A spin-8 Bose gas with collision energies 0, 2, 5, 6, 6, 6, 7, 9, 9: bounds for all particle numbers

N bosons of spin f = 8 share one spatial mode, so each has 17 states. With n_F the number of pairs of total spin F = 0, 2, 4, 6, 8, 10, 12, 14, 16,
H = 2 n₂ + 5 n₄ + 6 n₆ + 6 n₈ + 6 n₁₀ + 7 n₁₂ + 9 n₁₄ + 9 n₁₆.
Bound the ground-state energy E_N for every N, and the energy per pair e = lim 2E_N/N².

Bounds are rounded outwards (lower ones down, upper ones up), and the certificate's constant and x_F terms down. Gaps and percentages come from the printed numbers, and pair fractions are rounded to sum to 1.

The energy per pair is linear in the fractions x_F of pairs with each F, and any condensate bounds it from above. In one Zeeman state the x_F are squared Clebsch–Gordan coefficients, and the energies are about 9 for |8⟩, 9 for |7⟩, 8.303 for |6⟩, 7.807 for |5⟩, 7.598 for |4⟩, 7.481 for |3⟩, 7.262 for |2⟩, 6.843 for |1⟩ and 6.636 for |0⟩. The lowest has x = (1/17, 24/323, 324/4199, 600/7429, 490/5681, 3528/37145, 23716/215441, 163592/1151495, 1840410/6678671). Among all superpositions of two Zeeman states, the following have the two lowest interior minima. The state √p |8⟩ + √(1 − p) |−8⟩ has at most 9 p² + 9 (1 − p)² + 6.6421145 p(1 − p), which is at most 6.160529 at p = 1/2. The state √p |1⟩ + √(1 − p) |−1⟩ has at most 6.8430811 p² + 6.8430811 (1 − p)² + 12.2414820 p(1 − p), which is at most 6.481912 at p = 1/2. A search over all 17 amplitudes finds nothing below the best of these, so e ≤ 6.160529, with x ≈ (0.0588, 0.2064, 0.1610, 0.0607, 0.0119, 0.0012, <10⁻⁴, <10⁻⁴, 0.5000).

For k = 1, …, 16, the rank-k multipole's square, N + 2 Σ R_k(F) n_F with the 6j symbol R_k(F) = 17{8 8 F; 8 8 k}, isn't negative. So G_k = Σ R_k(F) x_F ≥ −1/(N − 1), which tends to 0. Minimizing over the x_F under such conditions bounds e from below. Start from e ≥ 0 at x₀ = 1, and each time impose the violated one that gains most. Only the closest runners-up are named, and bounds come from the unrounded minima.
1. G₁ = (−72 x₀ − 69 x₂ − 62 x₄ − 51 x₆ − 36 x₈ − 17 x₁₀ + 6 x₁₂ + 33 x₁₄ + 64 x₁₆)/72 is −1 there. Imposing G₁ ≥ 0 gives e ≥ 4.764705, at x₀ = 8/17 and x₁₆ = 9/17. In its place, G₃ (which was −1.0) would give 4.145454, G₅ (which was −1.0) would give 3.824829 and G₁₅ (which was −1.0) would give 2.833333.
2. G₅ = (−65208 x₀ − 28457 x₂ + 18326 x₄ + 24409 x₆ − 8844 x₈ − 21593 x₁₀ + 14586 x₁₂ + 5577 x₁₄ + 10816 x₁₆)/65208 is −0.383 there. Imposing G₅ ≥ 0 gives e ≥ 6.032454, at x₀ = 3/17, x₁₂ = 20/29 and x₁₆ = 66/493. In its place, G₁₅ (which was −0.47) would give 5.988554, G₇ (which was −0.45) would give 5.665282 and G₃ (which was −0.21) would give 5.461288.
3. G₃ = (−1596 x₀ − 1211 x₂ − 469 x₄ + 301 x₆ + 714 x₈ + 505 x₁₀ − 231 x₁₂ − 735 x₁₄ + 784 x₁₆)/1596 is −4/19 there. Imposing G₃ ≥ 0 gives e ≥ 6.134633, at x₂ ≈ 0.325, x₄ ≈ 0.066, x₆ ≈ 0.108 and x₁₆ ≈ 0.501. In its place, G₁₅ (which was −0.18) would give 6.083961.
4. G₁₂ ≈ x₀ − 0.4939 x₂ + 0.3465 x₄ − 0.2138 x₆ − 0.008 x₈ + 0.343 x₁₀ + 0.0961 x₁₂ + 0.0055 x₁₄ + 4×10⁻⁵ x₁₆ is −0.161 there. Imposing G₁₂ ≥ 0 gives e ≥ 6.147713, at x₀ ≈ 0.06826, x₂ ≈ 0.20075, x₄ ≈ 0.14283, x₆ ≈ 0.08713 and x₁₆ ≈ 0.50103. In its place, G₁₀ (which was −0.13) would give 6.147156.
5. G₁₅ ≈ −x₀ − 0.1754 x₂ + 0.4561 x₄ + 0.3371 x₆ + 0.0952 x₈ + 0.0121 x₁₀ + 0.0006 x₁₂ + 1×10⁻⁵ x₁₄ + 3×10⁻⁸ x₁₆ is −0.0090 there. Imposing G₁₅ ≥ 0 gives e ≥ 6.160400, at x₀ ≈ 0.05857, x₂ ≈ 0.20650, x₄ ≈ 0.15659, x₆ ≈ 0.06891, x₁₀ ≈ 0.01130 and x₁₆ ≈ 0.49813. In its place, G₁₃ (which was −0.020) would give 6.160271.
6. G₉ = (−17480 x₀ + 5175 x₂ + 690 x₄ − 3915 x₆ + 5084 x₈ − 5309 x₁₀ + 5110 x₁₂ + 2761 x₁₄ + 64 x₁₆)/17480 is −0.0083 there. Imposing G₉ ≥ 0 gives e ≥ 6.160484, at x₀ ≈ 0.059, x₂ ≈ 0.206, x₄ ≈ 0.161, x₆ ≈ 0.061, x₈ ≈ 0.012, x₁₀ ≈ 0.001 and x₁₆ ≈ 0.500. In its place, G₁₃ (which was −0.0031) would give 6.160484.
All 16 now hold. As Σ x_F = 1,
2 x₂ + 5 x₄ + 6 x₆ + 6 x₈ + 6 x₁₀ + 7 x₁₂ + 9 x₁₄ + 9 x₁₆ ≥ 6.1604837 + 1.94059 G₁ + 1.185181 G₅ + 1.868615 G₃ + 0.2478378 G₁₂ + 1.403811 G₁₅ + 0.01012518 G₉ + 0.6554594 x₁₂ + 2.70628 x₁₄,
so for every N, 6.1604837 N(N − 1) − 6.65615998 N ≤ 2E_N ≤ 6.160529 N(N − 1). This certificate is rounded. The unrounded one, which isn't printed, proves the stronger 6.160484.

Unrounded, the best condensate has, for k ≤ 8, G₁ = 0, G₂ ≈ 0.70, G₃ = 0, G₄ ≈ 0.30, G₅ = 0, G₆ ≈ 0.079, G₇ = 0, G₈ ≈ 0.012. With its energy rounded up to 6.160529, the excess of 0.0000453 over 6.1604837 comes from the certificate's terms (multiplier times value in the unrounded state), led by 0.6554594·5.16×10⁻⁵ for x₁₂ (75%), 0.2478378·3.51×10⁻⁵ for G₁₂ (19%) and 2.70628·7.72×10⁻⁷ for x₁₄ (5%). The other 1% is rounding.

Any q of the bosons have at least the q-particle ground energy, so that energy per pair also bounds e. It can be taken for the plain H, or after subtracting the best multiples of the G_k.
q | levels | e ≥, plain | e ≥, with G_k | gap | time
2 | 9 | 0.000000 | 6.160484 | 0.0045% | 2 ms
3 | 41 | 4.336818 | 6.160484 | 0.0045% | 20 ms
4 | 177 | 4.336818 | 6.160500 | 0.0029% | 3 s
Gaps are shares of 1094/153 − 6.160529, the gain over the mean pair energy. So 6.160500 ≤ e ≤ 6.160529, with the lower bound from the row q = 4, whose own certificate isn't printed. With the energy capped at that upper bound, the linear program proves that the optimal condensate has 0.058 ≤ x₀ and a spin per boson, √(72 G₁), of at most 0.04.

At finite N, the bounds on E_N are:
N | ≥ (same certificate) | ≥ (linear program at this N) | ≤ (diagonalization) | ≤ (condensate)
4 | 23.6 | 24.4 | 26.1 | 37.0
5 | 44.9 | 45.9 | 51.3 | 61.7
6 | 72.4 | 73.4 | 77.0 | 92.5
8 | 145.8 | 146.9 | 152.4 | 172.5